Moment hierarchy for the spin-3/2 Heisenberg model on a planar tiling (3³; 3⁶; 3¹²), J = (0.4, 0.5, 0.5, 1)

Spins 3/2 sit on an infinite planar tiling with the polygons (3³; 3⁶; 3¹²) around its vertices. Its 2D cell has nine sites (A, B1 to B6, C1, C2), and B5(−1,1) is B5 shifted by (−1,1) cells. Each cell's 27 bonds form four symmetry classes:
class 1, J₁ = 0.4: B1–B3, B1–B4, B2–B5, B2–B6, B3–B4, B5–B6 (making triangles)
class 2, J₂ = 0.5: B1–B2, B3–B5(−1,1), B4–B6(0,1) (making dimers)
class 3, J₃ = 0.5: B1–C2, B2–C1, B3–C2, B4–C2, B5–C1, B6–C1 (making three-arm stars)
class 4, J₄ = 1: A–B1, A–B1(−1,0), A–B2, A–B2(−1,0), A–B3, A–B3(0,−1), A–B4(−1,0), A–B4(0,−1), A–B5(−1,0), A–B5(−1,1), A–B6, A–B6(−1,1) (making a connected net)
H = Σ J Sᵢ·Sⱼ counts each bond once, with ħ = 1. Bound the ground-state energy per site, e.

Bounds and proved ranges are rounded outwards (lower ends down, upper ends up), and a tiny safety margin can shift even round values. Gaps and percentages come from the printed numbers.

Let c₁, c₂, c₃, c₄ be the means of ⟨S·S⟩ over each class. Then e = (4/15)c₁ + (1/6)c₂ + (1/3)c₃ + (4/3)c₄. Adding angular momenta shows 12c₄ ≥ −57/2 on a twelve-arm star, c₂ + 2c₄ ≥ −21/4 on a triangle (A, B1, B2), c₁ + 2c₃ ≥ −21/4 on a triangle (B1, B4, C2) and 3c₁ + 3c₃ ≥ −15/2 on a tetrahedron (B1, B3, B4, C2). Multiplying by 1/12, 1/6, 1/15 and 1/15 and summing gives e ≥ −4.1000.

Any state bounds e from above. These repeat a unit along the given cell vectors, perhaps with commuting or disjoint gates on top, so that interval arithmetic can evaluate them on the infinite lattice.
optimized unit | repeated by | e ≤
nine unentangled spins | (1,0) (0,1) | −2.775 + 10⁻⁶
nine spins with 27 commuting gates exp(−iθSᶻSᶻ), one a bond, in local axes | (1,0) (0,1) | −2.9956
one 8-site and one 1-site cluster | (1,0) (0,1) | −2.8846
one 8-site and one 1-site cluster joined by four 2-site gates | (1,0) (0,1) | −2.9370

The matrix ⟨P†Q⟩ over any list of operators is positive semidefinite in every state. A ground state averaged over symmetries keeps its energy, so entries can be equated under translations and 12 point operations, and many vanish or coincide by spin symmetries and time reversal. Optimizing over the remaining entries, or moments, is a semidefinite program, whose dual certificate is verified in interval arithmetic. Lists are centred on A, B1 and C1, with 1 included, and reach is the sum of an operator's sites' distances from the centre, in bonds. For example, with A, B1, B2 as sites 0 to 2, the matrix's real part, summed over components, includes
P \ Q | S₀ | S₁ | S₂ | iS₀×S₁ | iS₀×S₂
S₀ | 15/4 | c₄ | c₄ | −c₄ | −c₄
S₁ | c₄ | 15/4 | c₂ | c₄ | 0
S₂ | c₄ | c₂ | 15/4 | 0 | c₄
iS₀×S₁ | −c₄ | c₄ | 0 | 225/16 − c₄ − ⟨(S₀·S₁)²⟩ | (15/4)c₂ − Re⟨(S₀·S₁)(S₀·S₂)⟩
iS₀×S₂ | −c₄ | 0 | c₄ | (15/4)c₂ − Re⟨(S₀·S₁)(S₀·S₂)⟩ | 225/16 − c₄ − ⟨(S₀·S₂)²⟩

rung | operators added (how many at each centre) | moments | e ≥ | relative gap to −2.9956 | uncertified c₁, c₂, c₃, c₄ | seconds
1 | Sᵢ to reach 1 (13+7+4) | 15 | −4.6251 | 54% | 3.75, 3.75, −3.75, −3.75 | <0.1
2 | Sᵢ to reach 2 (31+27+10) | 53 | −4.6251 | 54% | 3.75, 3.75, −3.75, −3.75 | <0.1
3 | Sᵢ·Sⱼ on bonds to reach 3 (60+38+15) | 241 | −4.6251 | 54% | 3.75, 3.75, −3.75, −3.75 | 0.1
4 | Sᵢ×Sⱼ on bonds to reach 2 (24+13+6) | 298 | −3.1753 | 6.0% | 1.46, 1.32, −2.43, −2.23 | 0.2
5 | rank-2 SᵢSⱼ on bonds to reach 2 (24+13+6) | 298 | −3.1753 | 6.0% | 1.46, 1.32, −2.43, −2.23 | 0.2
6 | products of spins two steps apart to reach 2 (216+84+18) | 1364 | −3.0525 | 1.9% | 2.06, 1.91, −2.61, −2.29 | 2
7 | Sᵢ to reach 6 (253+244+175); Sᵢ×Sⱼ on bonds to reach 5 (132+115+54); rank-2 SᵢSⱼ on bonds to reach 3 (60+38+15) | 4383 | −3.0371 | 1.4% | 2.16, 2.02, −2.63, −2.30 | 85
Rank 2 is the symmetric traceless part of the tensor product, and pairs two steps apart get all three products. Three-spin products live on connected triples, as Sᵢ(Sⱼ·Sₖ) and Sᵢ·(Sⱼ×Sₖ). The levels of a bond require −c₁ ≥ −2.25, but rungs 1, 2 and 3 have −3.75, −3.75 and −3.75. Rung 4 has −1.46.

Starting from rung 6's −3.0525, each group of operators is either dropped or extended by one shell, and the extensions' gains were used to choose rung 7:
operators | e ≥ if dropped | next reach (how many) | moments | e ≥ if extended
Sᵢ | −3.9365 | 3 (73+56+37) | 1426 | −3.0406
Sᵢ·Sⱼ on bonds | −3.2138 | 4 (78+59+21) | 1630 | −3.0525
Sᵢ×Sⱼ on bonds | −3.2139 | 3 (60+38+15) | 2005 | −3.0446
rank-2 SᵢSⱼ on bonds | −3.0525 | 3 (60+38+15) | 2005 | −3.0525
products of spins two steps apart | −3.1753 | 3 (324+213+45) | 2850 | −3.0508
three-spin products | absent | 2 (264+60+12) | 1944 | −3.0457
Dropping Sᵢ costs most, 0.884 or 1554% of that rung's gap. Of the extensions that were run, that of Sᵢ gains most, 0.0119 or 21% of that rung's gap.

Rung 7 raises the −4.1000 worked out above to −3.0371, with a separate certificate that isn't printed. So −3.0371 ≤ e ≤ −2.9956, which is 0.2206 to 0.2621 below the unentangled state's −2.775. Minimizing and maximizing a mean under rung 6 and e ≤ −2.9956 bounds it too.
symmetry-averaged mean | rung 7, uncertified | best trial state | proved range
c₁ | 2.160 | 2.234 | ≥ 0.759
c₂ | 2.018 | 2.184 | ≥ 0.459
c₃ | −2.632 | −2.561 | not run
c₄ | −2.304 | −2.326 | −2.370 to −1.933
S·S on A–C1 (2 steps) | 2.063 | not run | 1.662 to 2.235
S·S on A–B4 (2 steps) | −2.035 | not run | −2.320 to −1.018
S·S on A–B2(0,−1) (3 steps) | −2.062 | not run | −2.742 to −1.043
S·S on A–B2(0,1) (3 steps) | −2.041 | not run | not run
S·S on A–C1(0,1) (4 steps) | 1.972 | not run | not run

At other values of the spin S, rung 6 and a state with commuting gates, its repeating unit and angles chosen afresh for each row, give these bounds, beside the rung's uncertified means, all divided by S²:
S | e/S² ≥ | e/S² ≤ | relative gap | c₁ | c₂ | c₃ | c₄ | S·S on A–C1
1/2 | −1.6572 | −1.5480 | 7.1% | 0.35 | 0.03 | −1.43 | −0.96 | 0.75
1 | −1.4253 | −1.3828 | 3.1% | 0.78 | 0.65 | −1.22 | −1.00 | 0.88
2 | −1.3243 | −1.3062 | 1.4% | 0.97 | 0.92 | −1.13 | −1.02 | 0.94
5/2 | −1.3054 | −1.2913 | 1.1% | 0.98 | 0.95 | −1.10 | −1.02 | 0.95
3 | −1.2930 | −1.2815 | 0.90% | 0.99 | 0.96 | −1.09 | −1.02 | 0.96